Temple–Kato bounds from the top down for a linear rotor in an axial field

(a) A linear rotor has H = L² + V with V = −2 cos θ − 4 cos²θ, in units of its rotational constant. E₀ < E₁ < … are its levels with L_z = 2. Starting from a crude lower bound on E₂, enclose E₁ and then E₀.
(b) As in (a), with V = −4 cos θ − 4 cos²θ.

Bounds are rounded outwards (lower ones down, upper ones up), and energy variances are rounded up. Gaps and percentages come from the rounded numbers as printed.

(a) Writing ψ = f(θ) sin²θ e^(2iϕ) turns H into −∇² + V on f, where ∇²f = f″ + 5f′ cot θ, with weight sin⁵θ, and V gains the constant 6. With c = cos θ ∈ [−1, 1] and the constant 6 included, V = −4c² − 2c + 6.

Without V, level n is n(n + 5). Since
  V = −4c² − 2c + 6 = (1 − c)(4c + 6) ≥ 0
min–max gives E₂ ≥ 14.

Write η for a state's mean energy and σ² for its variance. For χ = c − 1/12, (H − 11)χ = −4c³ − 5c²/3 + 7c/6 + 5/12. Averaging over the normalized measure, ⟨cⁿ⁺²⟩/⟨cⁿ⟩ = (n + 1)/(n + 7) and odd moments vanish, so ⟨c²⟩ = 1/7, ⟨c⁴⟩ = 1/21 and ⟨c⁶⟩ = 5/231. Then
  ‖χ‖² = ⟨c² − c/6 + 1/144⟩ = 1/7 + 1/144 = 151/1008
  (χ, (H − 11)χ) = ⟨−4c⁴ − 4c³/3 + 47c²/36 + 23c/72 − 5/144⟩ = −4/21 + 47/252 − 5/144 = −13/336
  ‖(H − 11)χ‖² = ⟨16c⁶ + 40c⁵/3 − 59c⁴/9 − 65c³/9 − c²/36 + 35c/36 + 25/144⟩ = 80/231 − 59/189 − 1/252 + 25/144 = 6779/33264
so η₁ = 11 + (−13/336)/(151/1008) = 1622/151 and σ₁² = (6779/33264)/(151/1008) − (39/151)² < 1.3. As (H − E₁)(H − 14) ≥ 0, E₁ ≥ 1622/151 − 1.3/(14 − 1622/151) > 10.3427.

Now E₁ ≥ 31/3 serves in Temple's inequality for the lowest level. For f = 1 + 3c/8 + 3c²/8, (H − 5)f = −3c⁴/2 − 9c³/4 + 7c²/8 + 5c/8 + 1/4. With ⟨c⁸⟩ = 5/429 as well,
  ‖f‖² = ⟨9c⁴/64 + 9c³/32 + 57c²/64 + 3c/4 + 1⟩ = 3/448 + 57/448 + 1 = 127/112
  (f, (H − 5)f) = ⟨−9c⁶/16 − 45c⁵/32 − 129c⁴/64 − 27c³/16 + 77c²/64 + 23c/32 + 1/4⟩ = −15/1232 − 43/448 + 11/64 + 1/4 = 773/2464
  ‖(H − 5)f‖² = ⟨9c⁸/4 + 27c⁷/4 + 39c⁶/16 − 93c⁵/16 − 179c⁴/64 − c³/32 + 53c²/64 + 5c/16 + 1/16⟩ = 15/572 + 65/1232 − 179/1344 + 53/448 + 1/16 = 79/624
so η = 5 + (773/2464)/(127/112) = 14743/2794 and σ² = (79/624)/(127/112) − (773/2794)² < 0.0352. Thus E₀ ≥ 14743/2794 − 0.0352/(31/3 − 14743/2794) > 5.2697.

Since E₀ ≤ 14743/2794, also (H − 14743/2794)(H − E₁) ≥ 0, and χ gives Kato's E₁ ≤ 1622/151 + 1.3/(1622/151 − 14743/2794) < 10.9796.

So 5.2697 ≤ E₀ ≤ 5.2767, a gap of 0.062% of the height above the bottom of the well (11.3). Numerically (uncertified) E₀ ≈ 5.27398. On the same scale the lower bound misses it by 0.038%, and the upper by 0.024%. The interval 10.3427 ≤ E₁ ≤ 10.9796, around the numerical 10.65221, is 12% of the numerical spacing.

(b) With c = cos θ ∈ [−1, 1] and the constant 6 included, V = −4c² − 4c + 6.

Without V, level n is n(n + 5). Since
  V + 2 = −4c² − 4c + 8 = (1 − c)(4c + 8) ≥ 0
min–max gives E₂ ≥ 14 − 2 = 12.

For χ = −1/4 + c + c²/2, (H − 11)χ = −2c⁴ − 6c³ + 3c²/2 + 2c + 1/4. Averaging over the normalized measure, ⟨cⁿ⁺²⟩/⟨cⁿ⟩ = (n + 1)/(n + 7) and odd moments vanish, so ⟨c²⟩ = 1/7, ⟨c⁴⟩ = 1/21, ⟨c⁶⟩ = 5/231 and ⟨c⁸⟩ = 5/429. Then
  ‖χ‖² = ⟨c⁴/4 + c³ + 3c²/4 − c/2 + 1/16⟩ = 1/84 + 3/28 + 1/16 = 61/336
  (χ, (H − 11)χ) = ⟨−c⁶ − 5c⁵ − 19c⁴/4 + 4c³ + 7c²/4 − c/4 − 1/16⟩ = −5/231 − 19/84 + 1/4 − 1/16 = −223/3696
  ‖(H − 11)χ‖² = ⟨4c⁸ + 24c⁷ + 30c⁶ − 26c⁵ − 91c⁴/4 + 3c³ + 19c²/4 + c + 1/16⟩ = 20/429 + 50/77 − 13/12 + 19/28 + 1/16 = 515/1456
so η₁ = 11 + (−223/3696)/(61/336) = 7158/671 and σ₁² = (515/1456)/(61/336) − (223/671)² < 1.84. As (H − E₁)(H − 12) ≥ 0, E₁ ≥ 7158/671 − 1.84/(12 − 7158/671) > 9.286.

Now E₁ ≥ 37/4 serves in Temple's inequality for the lowest level. For f = 1 + 4c/5 + 3c²/5, (H − 5)f = −12c⁴/5 − 28c³/5 + 9c²/5 + 8c/5 − 1/5. With the same moments,
  ‖f‖² = ⟨9c⁴/25 + 24c³/25 + 46c²/25 + 8c/5 + 1⟩ = 3/175 + 46/175 + 1 = 32/25
  (f, (H − 5)f) = ⟨−36c⁶/25 − 132c⁵/25 − 29c⁴/5 − 16c³/5 + 74c²/25 + 36c/25 − 1/5⟩ = −12/385 − 29/105 + 74/175 − 1/5 = −488/5775
  ‖(H − 5)f‖² = ⟨144c⁸/25 + 672c⁷/25 + 568c⁶/25 − 696c⁵/25 − 343c⁴/25 + 8c³ + 46c²/25 − 16c/25 + 1/25⟩ = 48/715 + 568/1155 − 49/75 + 46/175 + 1/25 = 5216/25025
so η = 5 + (−488/5775)/(32/25) = 4559/924 and σ² = (5216/25025)/(32/25) − (61/924)² < 0.159. Thus E₀ ≥ 4559/924 − 0.159/(37/4 − 4559/924) > 4.897.

Since E₀ ≤ 4559/924, also (H − 4559/924)(H − E₁) ≥ 0, and χ gives Kato's E₁ ≤ 7158/671 + 1.84/(7158/671 − 4559/924) < 10.989.

So 4.897 ≤ E₀ ≤ 4.934, a gap of 0.29% of the height above the bottom of the well (12.9). Numerically (uncertified) E₀ ≈ 4.9264. On the same scale the lower bound misses it by 0.23%, and the upper by 0.059%. The interval 9.286 ≤ E₁ ≤ 10.989, around the numerical 10.7039, is 29% of the numerical spacing. Note that η₁ ≈ 10.6677 lies below E₁, so it is no upper bound.